Two qubits with antisymmetric exchange, and one mode with anisotropic coupling

With Pauli matrices X, Y, Z and an untruncated oscillator a, in units of a's quantum,
H = Z₁ + Z₂ − 0.5(X₁Z₂ − Z₁X₂) + a†a + [(0.6X₂ − 0.3iY₂)a† + h.c.].
Bound the ground energy E from below, by sums of squares and by constraints on the ground state's moments.

Bounds are rounded outwards (lower ones down, upper ones up). Gaps and percentages come from the printed numbers.

H is real. A Ritz state with up to 8 quanta gives E ≤ −2.34634660, which is S ≈ 0.110 below the uncoupled level at −2.236. Dropping the square A†A with A = 0.6X₂ − 0.3iY₂ + a leaves −0.45 + Z₁ + 0.64Z₂ − 0.5(X₁Z₂ − Z₁X₂), so E ≥ −2.3802, a gap of 0.31 S.

Any other squares A†A may be dropped too, if what remains acts on the qubits alone. Letting A combine a, a† and qubit operators of the same symmetry gives −2.3474, closing 97% of that gap. Further terms in A, the best pair first, with the runners-up in brackets:
Z₁a and Z₁a†: −2.346405, 99.8% closed (in their place, the pair with X₂a would reach about −2.346427 and that with Z₁X₂a −2.346481).

Allowing every A that is linear in the oscillator is the same as minimizing ⟨H⟩ over moments of degree 2 with all ⟨A†A⟩ ≥ 0, and gives −2.34634664. An eigenstate also has ⟨[H, O]⟩ = 0.
A ground state has ⟨O†[H, O]⟩ ≥ 0 as well, since O cannot lower its energy. One case limits the fourth moment:
O = a²: ⟨1.2X₂a†²a − 0.6iY₂a†²a + 2a†²a²⟩ ≤ 0.

In the table O runs over the products whose commutator fits the degree, and ⟨Oᵢ†[H, Oⱼ]⟩ is a positive matrix.
constraints | moments | lower bound | gap/S | time
degree 2: squares | 51 | −2.34634664 | 3.6e-7 | 20 ms
and [H, O] | 51 | −2.34634662 | 1.8e-7 | 30 ms
and O†[H, O] | 51 | −2.34634662* | 1.8e-7 | 50 ms
degree 4: squares alone | 125 | −2.34634664 | 3.6e-7 | 50 ms
and O†[H, O] for O = a² | 125 | −2.34634662* | 1.8e-7 | 60 ms
and [H, O] | 125 | −2.34634662* | 1.8e-7 | 70 ms
and O†[H, O] | 125 | −2.34634662* | 1.8e-7 | 0.2 s
*Proved, but the solver was too inaccurate to tell whether these constraints give more.
Squares of degree 4 alone gain nothing, as their quartic terms cannot cancel. The solver's residuals are bounded with the ground state's ‖aᵏψ‖ ≤ 0.9ᵏ, which follows from taking those powers for O. Maximizing ⟨H⟩ under the last row's constraints gives E ≤ −2.3463466 with no trial state.

With ⟨H⟩ held below the Ritz bound, the sixth row encloses these moments of the equal mixture of ground states:
moment | first row's optimum (uncertified) | proved
⟨Z₁⟩ | −0.918 | [−0.9176, −0.9175]
⟨Z₂⟩ | −0.750 | [−0.7505, −0.7504]
⟨X₁Z₂⟩ | 0.386 | [0.3862, 0.3863]
⟨Z₁X₂⟩ | −0.651 | [−0.6515, −0.6514]
⟨X₂a⟩ | −0.274 | [−0.2742, −0.2741]
⟨iY₂a⟩ | 0.047 | [0.0472, 0.0473]
⟨a²⟩ | 0.179 | [0.1786, 0.1787]
⟨a†a⟩ | 0.141 | [0.1411, 0.1412]